Making a bootstrap see the offset charge of a loop of three Josephson junctions

Superconducting islands 1 and 2 and the ground, 0, are joined by the junctions 1–0 (area 2, two pairs at a time), 1–2 and 2–0. A junction of the default area, 1, has capacitance C and Josephson energy 1, in units of e²/2C. A further capacitance C joins 1–2. H = 4(n − g)ᵀc⁻¹(n − g) + V, where c is the capacitance matrix in units of C, nⱼ = −i ∂/∂φⱼ counts Cooper pairs, with no cut-off, the offset charges are g = (0.2, 0.5), and
  V = −cos φ₂ − 2 cos 2φ₁ − cos(φ₁ − φ₂).
Bound the ground energy E₀.

Bounds, including those on the charging energy, ε and the shift, are rounded outwards (lower ones down, upper ones up). Gaps and percentages come from the printed numbers.

Here c = [4, −2; −2, 3], so the charging energy at g = 0 is 1.5n₁² + 2n₁n₂ + 2n₂². With the offsets it is 1.5n₁² + 2n₁n₂ + 2n₂² − 1.6n₁ − 2.4n₂ + 0.76. With uⱼ = exp(iφⱼ), n − g has the same commutators as n, so squares alone can't prove more than the ground energy at g = 0. But charges are integers, which makes each of these products P nonnegative:
  n₁(n₁ − 1), n₂(n₂ − 1), (n₁ + n₂)(n₁ + n₂ − 1), (n₁ − n₂)(n₁ − n₂ + 1)

Subtracting
  0.1n₂(n₂ − 1)
leaves the charging energy 1.5n₁² + 2n₁n₂ + 1.9n₂² − 1.6n₁ − 2.3n₂ + 0.76, which is at least 0.025 for all real n. Its offset can only raise the energy, so E₀ ≥ 0.025 + min ε, where ε is the local energy of any exp F under 1.5n₁² + 2n₁n₂ + 1.9n₂² + V. Take
  F = 0.3 cos φ₂ + 0.26 cos 2φ₁ + 0.46 cos(φ₁ − φ₂)
  ∂₁F = −0.52 sin 2φ₁ − 0.46 sin(φ₁ − φ₂)
  ∂₂F = −0.3 sin φ₂ + 0.46 sin(φ₁ − φ₂)
  ε = −0.43642 − 0.1242 cos φ₁ − 0.43 cos φ₂ − 0.44 cos 2φ₁ − 0.1196 cos(φ₁ + φ₂) − 0.356 cos(φ₁ − φ₂) + 0.0855 cos 2φ₂ + 0.156 cos(2φ₁ + φ₂) − 0.156 cos(2φ₁ − φ₂) + 0.1242 cos(φ₁ − 2φ₂) + 0.2028 cos 4φ₁ + 0.1196 cos(3φ₁ − φ₂) + 0.14812 cos(2φ₁ − 2φ₂)
A sum of squares proves ε ≥ −1.5, so E₀ ≥ −1.475. On the charge states (−1, 1), (0, 0), (0, 1), (1, 0), (1, 1),
  H = [1.46, −0.5, 0, 0, −1; −0.5, 0.76, −0.5, 0, 0; 0, −0.5, 0.36, −0.5, 0; 0, 0, −0.5, 0.66, −0.5; −1, 0, 0, −0.5, 2.26],
and the vector (0.33, 0.63, 1, 0.66, 0.26) gives E₀ ≤ −0.28.

Level L imposes ⟨O†O⟩ ≥ 0 on products of up to L of V's exponentials, or up to L − 1 and one charge, and ⟨O†PO⟩ ≥ 0 on products of up to L − 1. The duals are checked exactly. The gap is the distance to the best upper bound, relative to the shift E₀(g) − E₀(0) ≈ 0.0579.

L | free moments | lower bound without P | with P | gap | seconds
1 | 23 | −1.522 | −1.521 | 11 | 0.03
2 | 138 | −0.97507 | −0.93354 | 0.75 | 0.9

A trial state with all |nⱼ| ≤ 15 gives E₀ ≤ −0.890. At g = 0, the last bound without P and a similar trial state put E₀(0) in [−0.97507, −0.94823], so the shift lies in [0.0146, 0.0851]. At level 2 the heaviest term with P is about 0.60 O†PO, with P = n₂(n₂ − 1) and O ≈ 1 − 0.1u₂ − 0.1u₂⁻¹ − 0.1u₁u₂⁻¹ − 0.1u₁⁻¹u₂, rounded to tenths and without any smaller terms.

kept at level 2 (selected cases) | lower bound | part of the full gain
no P | −0.97507 | 0%
only ⟨P⟩ ≥ 0 | −0.97507 | 0%
only single islands' P | −0.93834 | 88.4%
only P = n₁(n₁ − 1) | −0.97503 | 0.10%
only P = n₂(n₂ − 1) | −0.93834 | 88.4%
only P = (n₁ + n₂)(n₁ + n₂ − 1) | −0.96793 | 17.2%
everything | −0.93354 | 100%

The last optimum without P has ⟨n⟩ = g, and its least ⟨P⟩ is ⟨n₂(n₂ − 1)⟩ = 0.017, so ⟨P⟩ ≥ 0 by itself doesn't exclude it.

As the first offset varies:

g₁ | E₀, from level 2 and a trial state
0 | [−0.930, −0.881]
0.1 | [−0.931, −0.883]
0.3 | [−0.938, −0.897]
0.4 | [−0.939, −0.903]